Band bottom of a rectangular array of quantum dots with plane group pm

A particle in the infinite continuum has H = −∇²/(4π²) + V. The cell is spanned by perpendicular vectors of lengths 1 and 0.8. With centres in fractional coordinates, V = −2 in a disc of radius 0.15 centred at (0, 1/4); V = −4 in discs of radius 0.07 centred at (1/4, 0.9) and (3/4, 0.9); and V = 0 elsewhere. Bound its least energy E₀.

Bounds are rounded outwards (lower ones down, upper ones up), and each term in a sum's upper bound is rounded up. Percentage widths come from the printed numbers.

The discs fill f = π×0.15²/0.8 ≈ 0.088357 and 2×π×0.07²/0.8 ≈ 0.038485 of the cell. So ⟨V⟩ ≈ −0.33065, its variance is σ² ≈ 0.8599, and −4 ≤ E₀ ≤ −0.330. Wave vectors are listed in the reciprocal basis, so exp(2πi G·r) is periodic for integers G = (h, j), and |G|² = h² + 1.5625j². The ground state is periodic, and every wave but the constant has kinetic energy t = |G|² ≥ 1. Temple's bound fails, since 1 − 4 doesn't exceed ⟨V⟩. Capping all those t at 1 lowers H to 1 + V minus the projector on the constant. So E is a lower bound if 1 + V − E is positive, with harmonic mean at least 1. At E = −3.052 that mean is 1/(0.088357/2.052 + 0.038485/0.052 + 0.873158/4.052) ≈ 1.0014.

The Fourier coefficients are V(G) = Σ V f F S, where F = 2J₁(x)/x at x = 2π|G| × radius, and S is the mean of exp(−2πi G·r) over the centres. Let w sum |V(G)|² over a set of equivalent G, so that by Parseval the w total σ². Off the constant, H ≥ t − 4, so by the Schur complement any E below −3 with Σ w/(t − 4 − E) ≤ ⟨V⟩ − E is a lower bound. Try E = −3.021, with F and w calculated from unrounded values:

G | count | t | x | F | S | w | w/(t − 0.979) ≤
(1, 0) | 2 | 1 | 0.94, 0.44 | 0.893, 0.976 | 1, 0 | 0.0498057 | 2.3717
(0, 1) | 2 | 1.5625 | 1.18, 0.55 | 0.836, 0.963 | −i, 0.809 + 0.588i | 0.0361 | 0.0619
(1, 1) | 4 | 2.5625 | 1.51, 0.70 | 0.741, 0.939 | −i, 0 | 0.06863 | 0.0434
(2, 0) | 2 | 4 | 1.88, 0.88 | 0.617, 0.906 | 1, −1 | 0.00186 | 0.0007
(2, 1) | 4 | 5.5625 | 2.22, 1.04 | 0.497, 0.871 | −i, −0.809 − 0.588i | 0.1583 | 0.0346
(0, 2) | 2 | 6.25 | 2.36, 1.10 | 0.449, 0.856 | −1, 0.309 + 0.951i | 0.0344 | 0.0066
(1, 2) | 4 | 7.25 | 2.54, 1.18 | 0.384, 0.835 | −1, 0 | 0.0184 | 0.0030
(3, 0) | 2 | 9 | 2.83, 1.32 | 0.283, 0.798 | 1, 0 | 0.00501 | 0.0007

The remaining 0.487, or 57% of σ², has t ≥ 10.25 and adds at most 0.0526. The total, 2.5752, is under ⟨V⟩ − E ≥ 2.6903, so E₀ ≥ −3.021, which beats −3.052.

Now keep all waves below t = Λ, and write [g] for a function's matrix in them. Schur's bound subtracts ([V²] − [V]²)/(Λ − 4 − E) from [V]. Capping the kinetic energy at Λ replaces [V] by [1/(Λ + V − E)]⁻¹ − Λ + E, since a positive g is at least [1/g]⁻¹. Either way, E is a lower bound if t plus that matrix has no eigenvalue below E.

waves | Λ | Ritz (upper) | Schur | capped | width/(⟨V⟩ − E₀) | time
1 | 1 | −0.33 | −3.30 | −3.06 | 1254% | 6 ms
9 | 4 | −0.45 | −1.28 | −1.04 | 271% | 6 ms
23 | 10.25 | −0.513 | −0.627 | −0.603 | 41% | 7 ms
71 | 29 | −0.543 | −0.559 | −0.557 | 6.4% | 23 ms
199 | 80.6 | −0.5476 | −0.5503 | −0.5502 | 1.2% | 0.1 s
603 | 239 | −0.54830 | −0.54879 | −0.54879 | 0.23% | 2.0 s

So −0.54879 ≤ E₀ ≤ −0.54830. The table's percentages take ⟨V⟩ − E₀ as 0.21765. From 71 waves on, the width falls about as Λ^−1.6. The Ritz state has kinetic energy 0.27, and 28% and 6.6% of its weight in the two sets of discs, which fill 8.8% and 3.8%.

Second-order perturbation theory has Σw/t ≈ 0.0498 + 0.0231 + 0.0268 + 0.0005 + 0.0285 + 0.0055 + 0.0025 + 0.0006, plus at most 0.0476. Its energy, in [−0.516, −0.467], is provably too high.

At other strengths:

V scaled by | ⟨V⟩ | capped, one wave | E₀ from 199 waves
−1 | 0.331 | 0.092 | [0.2168, 0.2178]
0.25 | −0.083 | −0.229 | [−0.0936, −0.0934]
1 | −0.331 | −3.052 | [−0.5502, −0.5476]
4 | −1.323 | −15.042 | [−5.47, −5.30]